Eight spins with all-to-all anisotropic exchange: bounds from sums of squares

Eight spins ½ in a fully symmetric state have ferromagnetic couplings along x and ferromagnetic ones along y, in a field (1.5, 0, 15). On the 9 states of S = 4, with [S_x, S_y] = iS_z,
H = −3 S_x² − S_y² − 1.5 S_x − 15 S_z.
Bound the lowest eigenvalue E.

Bounds are rounded outwards (lower ones down, upper ones up). Gaps and percentages come from the printed numbers, unless stated otherwise.

A coherent state along the unit vector n has ⟨S_x²⟩ = 14 n_x² + 2, so ⟨H⟩ = −42 n_x² − 14 n_y² − 6 n_x − 60 n_z − 8. At n = (√0.573591, 0, 0.653), E ≤ −75.8149. At the unrounded minimum the curvatures of ⟨H⟩/S are 14.032 and 15.980, so harmonic fluctuations would lower its −75.81497 by (√15.980 − √14.032)²/4, to −75.83079 (uncertified). With m the projection on the unrounded best n, the states m = 3 and 2 lie 15.0 and 28.8 above m = 4, and |⟨4|H|2⟩| ≈ 0.736. Mixing m ≥ 2 gives E ≤ −75.83517 and m ≥ 0 gives E ≤ −75.84024.

Berezin–Lieb. H is an integral over coherent-state projectors, which resolve the identity, of a function found by S_x → 5 n_x and S_x² → 5·5.5 n_x² − 2.5. So E is at least that function's minimum on the sphere. The function is −82.5 n_x² − 27.5 n_y² − 7.5 n_x − 75 n_z + 10. Adding 86.625 (n² − 1) and completing squares, E ≥ 10 − 86.625 − 3.75²/4.125 − 37.5²/86.625 ≥ −96.2679.

Real squares. Adding 3.197 times the Casimir S_x² + S_y² + S_z² = 20 gives H + 63.94 = 0.197 S_x² + 2.197 S_y² + 3.197 S_z² − 1.5 S_x − 15 S_z. Completing each square, E ≥ −63.94 − 0.75²/0.197 − 7.5²/3.197 ≥ −84.3900. Equality would need the sharp values S_x ≈ 3.81, S_y = 0 and S_z ≈ 2.35, against ΔS_y ΔS_z ≥ |⟨S_x⟩|/2 ≈ 1.905.

Complex squares are positive too, and bring in the commutators:
A = 0.0101 S_x + 0.113 iS_y − 0.001, A†A = 0.00010201 S_x² + 0.012769 S_y² − 0.0000202 S_x − 0.0011413 S_z + 0.000001,
B = 3.0101 S_z − 1.498 iS_y − 7.4435, B†B = 2.244004 S_y² + 9.06070201 S_z² − 4.5091298 S_x − 44.8113587 S_z + 55.40569225.
With 3.0101 times the Casimir,
H + 60.202 = 0.0101 S_x² + 2.0101 S_y² + 3.0101 S_z² − 1.5 S_x − 15 S_z = A†A/0.0101 + B†B/3.0101 + r S_y² − 0.001²/0.0101 − 7.4435²/3.0101,
where r = 2.0101 − 0.113²/0.0101 − 1.498²/3.0101 ≈ 0.00035 > 0. So E ≥ −60.202 − 0.001²/0.0101 − 7.4435²/3.0101 ≥ −78.6087.

Diagonalization gives E ≤ −75.841518, which is about 0.0265 below the best coherent state's −75.81497. Gaps are shares of that 0.0265. The ground state's unrounded moments give ⟨A†A/0.0101⟩ ≈ 2.1, ⟨B†B/3.0101⟩ ≈ 0.68 and ⟨r S_y²⟩ ≈ 0.00064. The harmonic estimate is too high by 40%. The best sums of squares of polynomials of degree d in the spin give these bounds, beside the (uncertified) moments of their dual solutions. Each row has its own certificate, which isn't printed, so d = 1 can beat the rounded squares above.
d | operators | E ≥ | gap | ⟨S_x²⟩ | ⟨S_y²⟩ | ⟨S_z²⟩ | ⟨S_x⟩ | ⟨S_z⟩ | time
1 | 4 | −78.608647 | 10442% | 13.75 | 0.11 | 6.14 | 0.11 | 2.47 | 20 ms
2 | 9 | −75.841763 | 0.92% | 9.96 | 1.81 | 8.23 | 3.00 | 2.64 | 50 ms
3 | 16 | −75.841519 | 0.0038% | 9.96 | 1.81 | 8.23 | 3.00 | 2.64 | 0.1 s
exact | – | −75.841519 | – | 9.96 | 1.81 | 8.23 | 3.00 | 2.64 | –

For other spins, with the linear terms multiplied by S/4, the energy, that scale and each method's gap are below. The row S = 4 uses the figures above, and the others unrounded ones.
S | E ≤ | scale | Berezin–Lieb | real squares | d = 1 | d = 2
2 | −20.2910 | 0.110 | 10259% | 3614% | 2030% | ≤0.01%
4 | −75.8415 | 0.0265 | 77081% | 32258% | 10442% | 0.92%
8 | −294.4534 | 0.00932 | 410957% | 187450% | 0.54% | ≤0.01%